The Neumann gap of an undecomino

· · · A ·
· · B C ·
· · D E F
G H I · J
K · · · ·

With ∂ψ/∂n = 0 on the boundary of these 11 unit squares, the continuum −∇² has λ₁ = 0. Bound λ₂. How good are the upper bounds from its area and moments?

Bounds are rounded outwards (lower ones down, upper ones up). Widths and ratios come from the printed bounds.

Let m be the mean of ψ on a square. Over adjacent pairs, Σ(m − m′)² ≤ ∫|∇ψ|², and the variance within the squares is at most ∫|∇ψ|²/π². Adding the variances between and within them gives 1/λ₂ ≤ 1/a + 1/π², where a is the gap of the squares' graph Laplacian.

Dropping CE leaves a tree. Join every pair of squares by its path. By Cauchy–Schwarz, 11/a is at most the largest total length of the paths through one link.

link | smaller side | sizes | each side's summed distances to it | total length
DI | GHIK | 4, 7 | 6, 12 | 4×7 + 7×6 + 4×12 = 118
HI | GHK | 3, 8 | 3, 19 | 3×8 + 8×3 + 3×19 = 105
BD | ABC | 3, 8 | 3, 16 | 3×8 + 8×3 + 3×16 = 96
DE | EFJ | 3, 8 | 3, 16 | 3×8 + 8×3 + 3×16 = 96
GH | GK | 2, 9 | 1, 27 | 2×9 + 9×1 + 2×27 = 81
BC | AC | 2, 9 | 1, 24 | 2×9 + 9×1 + 2×24 = 75
EF | FJ | 2, 9 | 1, 24 | 2×9 + 9×1 + 2×24 = 75
GK | K | 1, 10 | 0, 36 | 10 + 36 = 46
AC | A | 1, 10 | 0, 33 | 10 + 33 = 43
FJ | J | 1, 10 | 0, 33 | 10 + 33 = 43

So a ≥ 11/118 and λ₂ ≥ 0.0923. The full Laplacian has the diagonal (1, 2, 3, 3, 3, 2, 2, 2, 2, 1, 1). With 0.141 taken off it, the pivots are 0.859, 1.86, 1.16, 2.07, 0.958, 0.816, 1.86, 1.32, −0.571, 1.07, 0.0022. Only I's is negative, so a > 0.141 and λ₂ ≥ 0.139. From above, try a bilinear ψ with these corner values:

  ·   ·   · −10 −10   ·
  ·   ·  −7  −9  −9   ·
  ·   ·  −5  −6  −9 −11
 20  16   5  −2 −10 −12
 21  18   8   5 −13 −12
 21  22   ·   ·   ·   ·

Summed from A to K, ∫|∇ψ|² = (6 + 52 + 36 + 426 + 220 + 30 + 88 + 700 + 316 + 24 + 46)/6 = 324, ∫ψ² = (3252 + 1666 + 2466 + 348 + 1744 + 3984 + 12700 + 5320 + 730 + 4980 + 15148)/36 = 8723/6 and ∫ψ = −1/2. Without its mean, ψ gives λ₂ ≤ 0.223. On triangles of diameter h, Crouzeix–Raviart elements with Liu's correction, and conforming linear ones, give these lower and upper bounds:

h | edges | lower | upper | width/upper | time
1 | 77 | 0.165 | 0.225 | 27% | 6 ms
1/2 | 286 | 0.179 | 0.203 | 12% | 10 ms
1/4 | 1100 | 0.1857 | 0.1949 | 4.7% | 20 ms
1/8 | 4312 | 0.1883 | 0.1920 | 1.9% | 0.1 s (also bounding λ₃ to λ₆)

From the picture's lower left corner, the centroid is (59/22, 51/22), the variances of x and y are 2713/1452 and 1921/1452, and their covariance is 92/121. So 3x + 2y, less its mean, gives λ₂ ≤ 0.417, which is 2.2 times the table's 0.1920. The disc of equal area (Szegő–Weinberger) gives 1.8412²π/11 ≤ 0.969, or 5.0 times.